The mixture A₅B₄C₄ in a one-dimensional trap, with contact forces

Five bosons A of mass 4, four bosons B of mass 3 and four bosons C of mass 6 move in ℝ, each with p²/2m + ½mx² (ħ = ω = 1). A pair at distance r has V = 0.1δ(r) for AA, V = −0.3δ(r) for AB, V = −0.3δ(r) for AC, V = 0.1δ(r) for BB, V = −0.4δ(r) for BC and V = 0.1δ(r) for CC. E is the ground-state energy.

Bounds, including those on the pairs' levels, are rounded outwards (lower ones down, upper ones up). The gap and percentages come from the printed numbers.

The total mass is 20 + 12 + 24 = 56. Post's identity makes H − 1/2 a sum of pair terms ½wp² + ½kr² + V, with k = mm′/56 and w = (m + m′)²/(56mm′). For gδ(r) the lowest level is η√(wk), where 2Γ(¾ − η/2)/Γ(¼ − η/2) = −γ and γ = g/(w³k)^¼.
pair | number | k | w | √(wk) | γ | η | level ≥
AA | 10 | 2/7 | 1/14 | 0.1429 | 0.9899 | 0.8901 | 0.1271
AB | 20 | 3/14 | 7/96 | 0.1250 | −3.142338 | −4.9122 | −0.6141
AC | 20 | 3/7 | 25/336 | 0.17857 | −2.602645 | −3.35118 | −0.5985
BB | 6 | 9/56 | 1/14 | 0.1071 | 1.1431 | 0.9286 | 0.0994
BC | 16 | 9/28 | 9/112 | 0.16071 | −3.51982 | −6.17461 | −0.9924
CC | 6 | 9/14 | 1/14 | 0.21429 | 0.80829 | 0.83857 | 0.1796
So E ≥ 0.5 + 10 × 0.1271 − 20 × 0.6141 − 20 × 0.5985 + 6 × 0.0994 − 16 × 0.9924 + 6 × 0.1796 = −36.6854.

The internal kinetic energy of A₅, B₄ and C₄ can be reshared, since any normalized mix of pᵢ − P/N, pⱼ − P′/N′ and two species' relative momentum is conjugate to r, with P and P′ their total momenta. A share s from N bosons of total mass M gives like pairs w = 4s/M, and n unlike pairs √w = Σ√(s(N − 1)²/Mn) + √((M + M′)²/56MM′n). A gives 0.024 (was 5/14) to AA, 0.422 (was 3/14) to AB and 0.554 (was 3/7) to AC; B gives 0.406 (was 5/14) to AB, 0.01 (was 3/14) to BB and 0.584 (was 3/7) to BC; C gives 0.464 (was 5/14) to AC, 0.51 (was 3/14) to BC and 0.026 (was 3/7) to CC (0.24 s to optimize).
pair | w, rounded down | √(wk) | γ | η | level ≥
AA | 0.024 × 1/5 ≥ 0.0048000 | 0.03703 | 7.500 | 1.3586 | 0.0503
AB | [√(0.422 × 1/25) + √(0.406 × 3/80) + √(2/525)]² ≥ 0.099246 | 0.14583 | −2.493665 | −3.07051 | −0.4478
AC | [√(0.554 × 1/25) + √(0.464 × 3/160) + √(121/33600)]² ≥ 0.091292 | 0.1978 | −2.2325 | −2.4446 | −0.4836
BB | 0.01 × 1/3 ≥ 0.0033333 | 0.02315 | 11.385 | 1.4046 | 0.0325
BC | [√(0.584 × 3/64) + √(0.51 × 3/128) + √(9/1792)]² ≥ 0.11947 | 0.19596 | −2.6142356 | −3.38171 | −0.6627
CC | 0.026 × 1/6 ≥ 0.0043333 | 0.05278 | 6.612 | 1.3412 | 0.0707
Now E ≥ 0.5 + 10 × 0.0503 − 20 × 0.4478 − 20 × 0.4836 + 6 × 0.0325 − 16 × 0.6627 + 6 × 0.0707 = −27.6090.

From above take exp(−½Σar²), with a = 0.48 for AA, 1.5 for AB, 2.4 for AC, 0.31 for BB, 2.4 for BC and 1.3 for CC. A pair has ⟨r²⟩ = (1/2)R and ⟨δ⟩ = 1/√(πR), where R is its resistance in a network of conductances a. Modes within A have stiffness 5 × 0.48 + 4 × 1.5 + 4 × 2.4 = 18, within B have stiffness 5 × 1.5 + 4 × 0.31 + 4 × 2.4 = 18.34 and within C have stiffness 5 × 2.4 + 4 × 2.4 + 4 × 1.3 = 26.8. Energies are rounded up.
pair | R | (1/4)a(1/m + 1/m′) | (1/4)kR | ⟨V⟩ | all such pairs
AA | 2/18 ≈ 0.1111 | 0.0600 | 0.0080 | 0.1693 | 2.3730
AB | (4/5)/18 + (3/4)/18.34 + 1/51.33 ≈ 0.10482 | 0.2188 | 0.0057 | −0.5227 | −5.9640
AC | (4/5)/18 + (3/4)/26.8 + 1/64.84 ≈ 0.08785 | 0.2500 | 0.0095 | −0.5710 | −6.2300
BB | 2/18.34 ≈ 0.1091 | 0.0517 | 0.0044 | 0.1709 | 1.3620
BC | (3/4)/18.34 + (3/4)/26.8 + 1/56.86 ≈ 0.08647 | 0.3000 | 0.0070 | −0.7674 | −7.3664
CC | 2/26.8 ≈ 0.07463 | 0.1084 | 0.0120 | 0.2066 | 1.9620
With the centre of mass, E ≤ −13.3634.

So −27.6090 ≤ E ≤ −13.3634. The gap 14.2456 is 37% of the trial state's Σ|⟨V⟩| = 38.1, and resharing closed 39% of Post's. Gaussians of the unrounded widths overshoot the reshared levels by totals of 1.3780 for AA, 3.3502 for AB, 3.6378 for AC, 0.9026 for BB, 3.9636 for BC and 0.9745 for CC, leaving 0.0389 for the trial state's extra kinetic energy and rounding. Attraction wins, as E is below the free 6.5. Without the trap this state has internal energy −14.457 or less, so some of the atoms bind by themselves.

Changing only AB gives:
V for AB | A's share to AB | Post | reshared | upper
0.3δ(r) | 0.047 | −21.406 | −11.872 | 1.473
−0.15δ(r) | 0.232 | −27.276 | −19.251 | −8.599
−0.6δ(r) | 0.659 | −73.760 | −49.278 | −25.667